Six-state clock model on the fcc lattice, with J₁ and J₂

The infinite fcc lattice consists of the integer points (x, y, z) with x + y + z even, with metric R² = x² + y² + z². Each site has an angle φ that is a multiple of 60°, and H = Σ 2J cos(φᵢ − φⱼ), counting each pair once, with couplings labelled by symmetry class.

class | R² | example | pairs per site
1 | 2 | (0,0,0) to (1,1,0) | 6
2 | 4 | (0,0,0) to (2,0,0) | 3

Bound the ground-state energy per site, E₀, for (J₁, J₂) = (1, 1), (−5, 4) and (3, −1).

With spatial averages C = ⟨2cos(φᵢ − φⱼ)⟩, the energy per site is E = 6J₁C₁ + 3J₂C₂. An inequality that holds in every state of a small cluster can be averaged over all the cluster's symmetry images. That makes it a linear constraint on these moments in any configuration, periodic or not. Below, a, b, c, … are the values on a cluster's sites, in order, and brackets give the classes of their pairs. Each step adds a constraint that the last optimum violates, and minimizes E again. The steps were picked from a wider search, with the final certificate known.

For (1, 1), E = 6C₁ + 3C₂. Term by term, E ≥ −18 at the moments (C₁, C₂) = (−2, −2).
On the equilateral triangle a (0,0,0), b (1,1,0), c (1,0,1) [all pairs in class 1], with [ab] for 2cos(a − b), [ab] + [ac] + [bc] ≥ −3 in all 6³ states, so L₁ = 1 + C₁ ≥ 0. It was −1 at the last optimum; now linear programming gives E ≥ −12 at (−1, −2).
On the right triangle a (0,0,0), b (2,0,0), c (1,1,0) [ac, bc in class 1; ab in 2], 2[ab] + [ac] + [bc] ≥ −4 in all 6³ states, so L₂ = 2 + C₁ + C₂ ≥ 0. It was −1; now E ≥ −9 at (−1, −1).
On the square a (1,−1,0), b (0,0,0), c (2,0,0), d (1,1,0) [ab, ac, bd, cd in 1; ad, bc in 2], [ab] + [ac] + [ad] + [bc] + [bd] + [cd] ≥ −4 in all 6⁴ states, so L₃ = 2 + 2C₁ + C₂ ≥ 0. It was −1; now E ≥ −6 at (−1, 0).
The certificate is E + 6 = 3L₃, in which no term is negative. From above, a search of periodic cells suggests φ = 300° where x + y − z ≡ 0 mod 4; otherwise φ = 120° (2-site cell). Per cell 2cos(φᵢ − φⱼ) sums to 0 over 12 and −12 over 6 pairs, and the moments are (0, −2), so E₀ = −6.
Relative to the ordering energy (a uniformly random configuration’s energy minus this one’s), 6, the gap went 200%, 100%, 50%, 0, and dropping one constraint reopens it to 50% (L₃). The simpler choice of φ = 0° everywhere has moments (2, 2), so the certificate's nonzero term is L₃ = 8, and it lies 3·8 = 24 above the lower bound.

For (−5, 4), E = −30C₁ + 12C₂. With L₁ to L₃, E ≥ −84 at (2, −2).
On the sites of L₂, 2[ab] − 3[ac] − 3[bc] ≥ −8 in all 6³ states, so L₄ = 4 − 3C₁ + C₂ ≥ 0. It was −4; now E ≥ −44 at (2/3, −2).
On the sites of L₂, 2[ab] − [ac] − [bc] ≥ −4 in all 6³ states, so L₅ = 2 − C₁ + C₂ ≥ 0. It was −2/3; now E ≥ −42 at (1, −1).
On the sites of L₃, −[ab] − [ac] + [ad] + [bc] − [bd] − [cd] ≥ −4 in all 6⁴ states, so L₆ = 2 − 2C₁ + C₂ ≥ 0. It was −1; now E ≥ −36 at (2, 2).
The certificate is E + 36 = 12L₆ + 6(2 − C₁). Take φ = 0° everywhere. Per cell 2cos(φᵢ − φⱼ) sums to 12 over 6 and 6 over 3 pairs, which matches the optimum, so E₀ = −36.
Relative to the ordering energy, 36, the gap went 133%, 22%, 17%, 0, and dropping one constraint reopens it to 17% (L₆). For general couplings the multipliers are 3J₂ on L₆ and −6J₁ − 6J₂ on (2 − C₁). Varying J₂ alone, the proof holds for 0 ≤ J₂ ≤ 5. Above 5 the structure is beaten by φ = 300° where x + y − z ≡ 0 mod 4; otherwise φ = 120° (2-site cell), with moments (0, −2).

For (3, −1), E = 18C₁ − 3C₂. With L₁ to L₆, E ≥ −24 at (−1, 2).
On the regular tetrahedron a (0,0,0), b (1,1,0), c (1,0,1), d (0,1,1) [all pairs in class 1], [ab] + [ac] + [ad] + [bc] + [bd] + [cd] ≥ −4 in all 6⁴ states, so L₇ = 2 + 3C₁ ≥ 0. It was −1; now E ≥ −18 at (−2/3, 2).
The certificate is E + 18 = 6L₇ + 3(2 − C₂). Take φ = 240° where y ≡ 0 mod 2; otherwise φ = 60° (2-site cell). Per cell 2cos(φᵢ − φⱼ) sums to −8 over 12 and 12 over 6 pairs, which matches the optimum, so E₀ = −18.
Relative to the ordering energy, 18, the gap went 33%, 0, and dropping one constraint reopens it to 33% (L₇). For general couplings the multipliers are 2J₁ on L₇ and −3J₂ on (2 − C₂). Varying J₂ alone, the proof holds for J₂ ≤ 0. Above 0 the structure is beaten by φ = 240° where 2x + z ≡ 0 mod 4; φ = 180° for 3; φ = 60° for 2; otherwise φ = 0° (4-site cell), with moments (−2/3, 2/3).

The searches whose results were kept took 0.09 s, with candidate clusters already listed.